Four-photon Rabi model with a Kerr term: can a converged truncation be trusted?

A doublet (σz = ±1, σ₊ = σ₋† = |↑⟩⟨↓|) couples to an untruncated oscillator a. In units of a's quantum,
H = a†a + 2.5σz + 0.005a†²a² + 0.002(a⁴ + a†⁴)(σ₊ + σ₋).
Among the states that H connects to |1,↓⟩ (one quantum), the lowest level seems to settle when a few are kept. Is that plateau the sector's ground energy?

Bounds are rounded outwards (lower ones down, upper ones up). Gaps and percentages come from the printed numbers, and the percentage for the plateau is rounded up.

a⁴σ₊ annihilates |1,↓⟩, and a†⁴σ₊ and a†⁴σ₋ alternately generate |1,↓⟩, |5,↑⟩, |9,↓⟩, |13,↑⟩, |17,↓⟩, …. In this chain d(n) = ⟨n|H|n⟩ and β(n) = ⟨n−1|H|n⟩², counting sites from 0.
|8j+1,↓⟩: d(2j) = (8j+1) − 2.5 + 0.005(8j+1)(8j) = 0.32j² + 8.04j − 1.5, β(2j) = 0.000004(8j+1)(8j)(8j−1)(8j−2).
|8j+5,↑⟩: d(2j+1) = (8j+5) + 2.5 + 0.005(8j+5)(8j+4) = 0.32j² + 8.36j + 7.6, β(2j+1) = 0.000004(8j+5)(8j+4)(8j+3)(8j+2).
Thus d = −1.5, 7.6, 6.86, 16.28, 15.86, 25.6, 25.5, 35.56, … and β = 0, 0.00048, 0.012096, 0.06864, 0.22848, 0.57456, 1.2144, 2.280096, ….

Cut after sites 1, 2, 3, 4, 6 and 8, the chain gives the upper bounds −1.50005274, −1.50005275, −1.50005275, −1.50005275, −1.50005275 and −1.50005275.

Further along, a flat wave of alternating sign has about this energy:
n | (d(n) + d(n+1))/2 | β(n+1) | β(n+2) | mean d minus both √β
2 | 11.57 | 0.06864 | 0.22848 | 10.8
4 | 20.73 | 0.57456 | 1.2144 | 18.9
10 | 52.05 | 14.30352 | 20.340096 | 43.8
20 | 117.05 | 194.37936 | 234.396096 | 87.8
40 | 295.05 | 2858.18544 | 3148.332096 | 185
100 | 1213.05 | 106029.68688 | 110297.052096 | 555
200 | 4023.05 | 1667254.25328 | 1700702.892096 | 1428
400 | 14443.05 | 26444504.02608 | 26709360.972096 | 4133

For any weight q > 0, a link can lower the energy by at most qψ(n)² + (β/q)ψ(n−1)², by a completed square. So H ≥ diag R, with R(n) = d(n) − q(n) − β(n+1)/q(n+1) and q(0) = 0. The weights q(2j) = 0.004(8j+1)(8j) and q(2j+1) = 0.004(8j+5)(8j+4) give
R(2j) = 0.32j² + 8.04j − 1.5 − 0.004(8j+1)(8j) − 0.001(8j+3)(8j+2) = 7.968j − 1.506,
R(2j+1) = 0.32j² + 8.36j + 7.6 − 0.004(8j+5)(8j+4) − 0.001(8j+7)(8j+6) = 7.968j + 7.478.
So the lowest energy is E ≥ R(0) = −1.506.

Now keep up to 3 sites exact. Beyond site 2, R(n) ≥ R(4) = 14.43 ≥ x = −1.50007, so there the pivots of H − x, eliminated inwards by p(n) = d(n) − x − β(n+1)/p(n+1), are at least q(n). From q(3) = 0.624, rounding down:
p(2): 8.36007 − 0.06864/0.624 → 8.25007
p(1): 9.10007 − 0.012096/8.25007 → 9.0986
p(0): 0.00007 − 0.00048/9.0986 → 0.00001
All are positive, so E ≥ −1.50007. Each row below is a separate certificate, whose pivots keep more digits than the worked ones. With S = d(0) − E ≈ 5.28e-5:
last site kept | lower (pivots) | upper (chain cut there) | gap/S | time
1 | −1.50005300 | −1.50005274 | 0.0049 | 5 ms
2 | −1.5000527555 | −1.5000527553 | 3.8e-6 | 5 ms

So the plateau is the lowest level, to within 0.02% of S. The last trial state peaks on site 0, |1,↓⟩, with ⟨a†a⟩ ≈ 1.00 and ⟨σz⟩ ≈ −1.000 (uncertified). The first bound is short by 11264% of S.